Casimir bounds for a Heisenberg magnet on an infinite chain of linked squares

Site i has spin sᵢ and spin vector Sᵢ (ħ = 1). H is the sum of h over all shifts of the site numbers by multiples of 4. Enclose the ground-state energy per cell, e₀, for
  (a) h = 4S₁·S₂ + 4S₁·S₃ + 3S₂·S₄ + 3S₃·S₄ + 3S₄·S₅, with spin 2 on sites 1 and 4; 3/2 on sites 2 and 3
  (b) h = 2S₁·S₂ + 2S₁·S₃ + S₂·S₄ + S₃·S₄ + S₄·S₅, with all spins 1/2
  (c) h = −S₁·S₂ − S₁·S₃ + 2S₂·S₄ + 2S₃·S₄ + 2S₄·S₅, with all spins 1/2

Bounds are rounded outwards (lower ones down, upper ones up). Percentages come from the rounded numbers as printed.

(a) Giving each term its own lowest eigenvalue, e₀ ≥ −81. Larger blocks can do better, and the addition of angular momenta solves some of them. Translates of a term count as the same term.

If the spins of two groups of sites add up to p ≥ q, the scalar product of their spin vectors is at least −q(p + 1). Allowing stars (a site with some of its neighbours), write h as the sum of the left sides in
  2S₅·(S₄ + S₆ + S₇) ≥ −2·2·6 = −24
  2S₂·(S₁ + S₄) ≥ −2·(3/2)·5 = −15
  2S₃·(S₁ + S₄) ≥ −15
  S₄·(S₂ + S₃ + S₅) ≥ −2·6 = −12
The shared terms add up: 2 + 1 = 3 for S₄·S₅, S₂·S₄, S₃·S₄; 2 + 2 = 4 for S₁·S₂, S₁·S₃. So e₀ ≥ −66. Allowing bipartite blocks (two groups with every bond between them) gains nothing.

For an upper bound, take the state, repeated every eight sites, with
  S₄ + S₆ + S₇ (spin 5) and S₅ coupled to spin 3 up, with scalar product −12 and ⟨S₄ᶻ⟩ = 9/5, ⟨S₅ᶻ⟩ = −3/2, ⟨S₆ᶻ⟩ = ⟨S₇ᶻ⟩ = 27/20
  S₉ and S₈ + S₁₀ + S₁₁ (spin 5) coupled to spin 3 down, with scalar product −12 and ⟨S₈ᶻ⟩ = −9/5, ⟨S₉ᶻ⟩ = 3/2, ⟨S₁₀ᶻ⟩ = ⟨S₁₁ᶻ⟩ = −27/20
In a group of sites at its largest spin p, Sᵢ acts as sᵢ/p times the group's spin, and an inner bond gives sᵢsⱼ. The moments follow from a rule: if spins p and q are coupled to total spin S with Sᶻ = S, the first has the mean z component [S(S+1) + p(p+1) − q(q+1)]/(2S + 2). A bond between separate factors of the state gives ⟨Sᵢᶻ⟩⟨Sⱼᶻ⟩. Two cells give e₀ ≤ [4·(−18/5) + 4·(−18/5) + 3·(−27/20)·(9/5) + 3·(−27/20)·(9/5) + 3·(−24/5) + 4·(−18/5) + 4·(−18/5) + 3·(27/20)·(−9/5) + 3·(27/20)·(−9/5) + 3·(−24/5)]/2 = −57.78.

Hence −66 ≤ e₀ ≤ −57.78, a gap of 14% of the trial energy's depth below the spectrum's mean (at 0).

(b) Term by term, e₀ ≥ −21/4.

Allowing stars, write h as the sum of the left sides in
  2S₁·(S₂ + S₃) ≥ −2·(1/2)·2 = −2
  S₄·(S₂ + S₃ + S₅) ≥ −(1/2)·(5/2) = −5/4
So e₀ ≥ −13/4 = −3.25. Allowing bipartite blocks gains nothing.

For an upper bound, take the state, repeated every four sites, with
  S₁ + S₄ (spin 1) and S₂ + S₃ (spin 1) coupled to spin 0, with scalar product −2
This gives ⟨h⟩ = 2·(−1/2) + 2·(−1/2) − 1/2 − 1/2 = −3.

Hence −3.25 ≤ e₀ ≤ −3, a gap of 8.3% of the trial energy's depth below the spectrum's mean (at 0). A ring of 12 sites gives −3.056 (uncertified).

(c) Term by term, e₀ ≥ −5.

Allowing stars, write h as the sum of the left sides in
  −S₁·S₂ ≥ −1/4
  −S₁·S₃ ≥ −1/4
  2S₄·(S₂ + S₃ + S₅) ≥ −2·(1/2)·(5/2) = −5/2
So e₀ ≥ −3. Allowing bipartite blocks gains nothing.

For an upper bound, take the state, repeated every four sites, with
  S₂ + S₃ + S₅ (spin 3/2) and S₄ coupled to spin 1 up, with scalar product −5/4 and ⟨S₂ᶻ⟩ = ⟨S₃ᶻ⟩ = ⟨S₅ᶻ⟩ = 5/12, ⟨S₄ᶻ⟩ = −1/4
This gives ⟨h⟩ = −(5/12)·(5/12) − (5/12)·(5/12) + 2·(−5/12) + 2·(−5/12) + 2·(−5/12) = −205/72 ≤ −2.8472.

Hence −3 ≤ e₀ ≤ −2.8472, a gap of 5.4% of the trial energy's depth below the spectrum's mean (at 0). A ring of 12 sites gives −2.883.